Closed-walk bounds for the Γ-matrix Kitaev model on a bond-depleted diamond lattice, K = (3, 1, 2)

Spins 3/2, each with five anticommuting Hermitian matrices Γ that square to 1, sit on an infinite diamond lattice with 1/4 of its bonds removed. Its 3D cell has four sites (A, B1, B2, C), and C(1,−1,−1) is C shifted by (1,−1,−1) cells. Each cell's six bonds form three symmetry classes:
class 1, K₁ = 3: A–B1, A–B2 (making three-site paths)
class 2, K₂ = 1: B1–C, B2–C(1,−1,−1) (making three-site paths)
class 3, K₃ = 2: A–B1(1,0,0), A–B2(0,1,0) (making three-site paths)
A site uses a different Γ for each of its bonds in H = Σ K ΓᵢΓⱼ. Bound the ground-state energy per site, e, without assuming a flux sector.

Bounds are rounded outwards (lower ones down, upper ones up). Gaps come from the printed bounds.

Kitaev's mapping turns H into free Majorana fermions with conserved bond signs uᵢⱼ = −uⱼᵢ = ±1. For the best signs, e = −⟨|ε|⟩/2, averaged over the eigenvalues ε of Mᵢⱼ = iKuᵢⱼ. Row sums show |ε| ≤ 10. The moments μₙ = ⟨εⁿ⟩ count closed walks, and odd loops cancel against their reverses. Let w₁, w₂, w₃, w₄, w₅, w₆ be the mean product of iu around these loops, from −1 (π flux) to 1:
w₁: A–B1(1,0,0)–A(1,0,0)–B2(1,1,0)–A(1,1,0)–B1(1,1,0)–A(0,1,0)–B2(0,1,0), one octagon a cell
w₂: A–B2–C(1,−1,−1)–B1(1,−1,−1)–A(1,−1,−1)–B2(1,0,−1)–A(1,0,−1)–B1(1,0,−1)–C(1,0,−1)–B2(0,1,0), two decagons a cell
w₃: A–B1(1,0,0)–C(1,0,0)–B2(0,1,1)–A(0,1,1)–B2(0,2,1)–C(1,1,0)–B1(1,1,0)–A(0,1,0)–B2(0,1,0), two decagons a cell
w₄: A–B1(1,0,0)–A(1,0,0)–B2(1,1,0)–A(1,1,0)–B2(1,2,0)–A(1,2,0)–B1(1,2,0)–A(0,2,0)–B2(0,2,0)–A(0,1,0)–B2(0,1,0), two dodecagons a cell
w₅: A–B2–C(1,−1,−1)–B1(1,−1,−1)–A(1,−1,−1)–B2(1,0,−1)–A(1,0,−1)–B1(2,0,−1)–C(2,0,−1)–B2(1,1,0)–A(1,0,0)–B1(1,0,0), one dodecagon a cell
w₆: A–B1(1,0,0)–A(1,0,0)–B2(1,0,0)–C(2,−1,−1)–B1(2,−1,−1)–A(1,−1,−1)–B2(1,0,−1)–A(1,0,−1)–B1(1,0,−1)–C(1,0,−1)–B2(0,1,0), one dodecagon a cell
With ΣK² = 26 at A, 14 at B1 and 2 at C,
  μ₂ = 14
  μ₄ = 438
  μ₆ = 15716
  μ₈ = 600934 + 5184w₁
  μ₁₀ = 23904684 + 699840w₁ + 3240w₂ + 1440w₃
  μ₁₂ = 976970652 + 60077376w₁ + 404352w₂ + 196992w₃ + 559872w₄ + 7776w₅ + 7776w₆

Cauchy–Schwarz gives e ≥ −√μ₂/2 ≥ −1.8709. An even polynomial that touches t = |ε| from above at 2 and 6 uses more:
  10944 + 3760t² − 92t⁴ + t⁶ − 12288t = (t − 2)²(t − 6)²(76 + 16t + t²) ≥ 0.
Averaging gives 12288⟨|ε|⟩ ≤ 39004 for any flux. So e ≥ −9751/6144 > −1.5871.

For a trial sector, take u = 1 along each bond as listed, but −1 on A–B2 and B1(0,1,0)–C(0,1,0), repeated by (1,1,0), (1,−1,0) and (0,0,1). Then w₁ = −1, w₂ = 1, w₃ = −1, w₄ = 1, w₅ = −1 and w₆ = 1, and this sector has μ₄ = 438 and μ₆ = 15716. Hölder's inequality gives e ≤ −√(μ₂³/μ₄)/2 ≤ −1.2514, and polynomials under |ε| of degree 8, 12, 16 and 32 give −1.3686, −1.4045, −1.4505 and −1.4797. An uncertified band sum is −1.4910.

Any even polynomial above |ε| on [0, 10] bounds e from below once every loop is given its worst flux. A linear program picks one of each degree, and Sturm's theorem checks it. The last two columns describe the uncertified optimum, and like the gap they use the loop relations.
degree | loop types | e ≥ | with loop relations | relative gap to −1.4797 | touches at t | w₁, w₂, w₃, w₄
2 | 0 | −1.8709 | −1.8709 | 26% | 3.7 | –
4 | 0 | −1.7778 | −1.7778 | 20% | 3.3, 10.0 | –
6 | 0 | −1.5847 | −1.5847 | 7.1% | 1.8, 6.0 | –
8 | 1 | −1.5731 | −1.5731 | 6.3% | 1.7, 5.9, 10.0 | −1
10 | 3 | −1.5240 | −1.5239 | 3.0% | 1.2, 4.7, 6.5 | 0.04, 1, 0.04
12 | 6 | −1.5209 | −1.5207 | 2.8% | 1.2, 4.6, 6.4, 10.0 | 0, 1, 0, −1
14 | 14 | −1.5081 | −1.5077 | 1.9% | 1.0, 3.9, 5.7, 6.7 | 0.18, 1, 0.18, 0.21
16 | 48 | −1.5075 | −1.5067 | 1.8% | 1.0, 3.8, 5.6, 6.7, 10.0 | 0.08, 1, 0.08, 0.33
18 | 122 | −1.5052 | −1.5036 | 1.6% | 0.9, 3.5, 4.6, 6.2, 6.7 | −0.83, 1, −0.83, 1
Two loops of type 2 merge into one of type 6, whose sign is their product. That relation requires 2w₂ − w₆ ≤ 1. Without the relations, the optimum at degree 12 has w₂ = 1 and w₆ = −1, which makes the left side 3.

The best lower bound is the table's entry for degree 18 with loop relations, from a separate polynomial that isn't printed. So −1.5036 ≤ e ≤ −1.4797. The 0.0239 between the bounds is too wide for this energy argument to fix the sign of w₁, w₂ or w₃. Only w₁, w₂ and w₃ were tested in this way.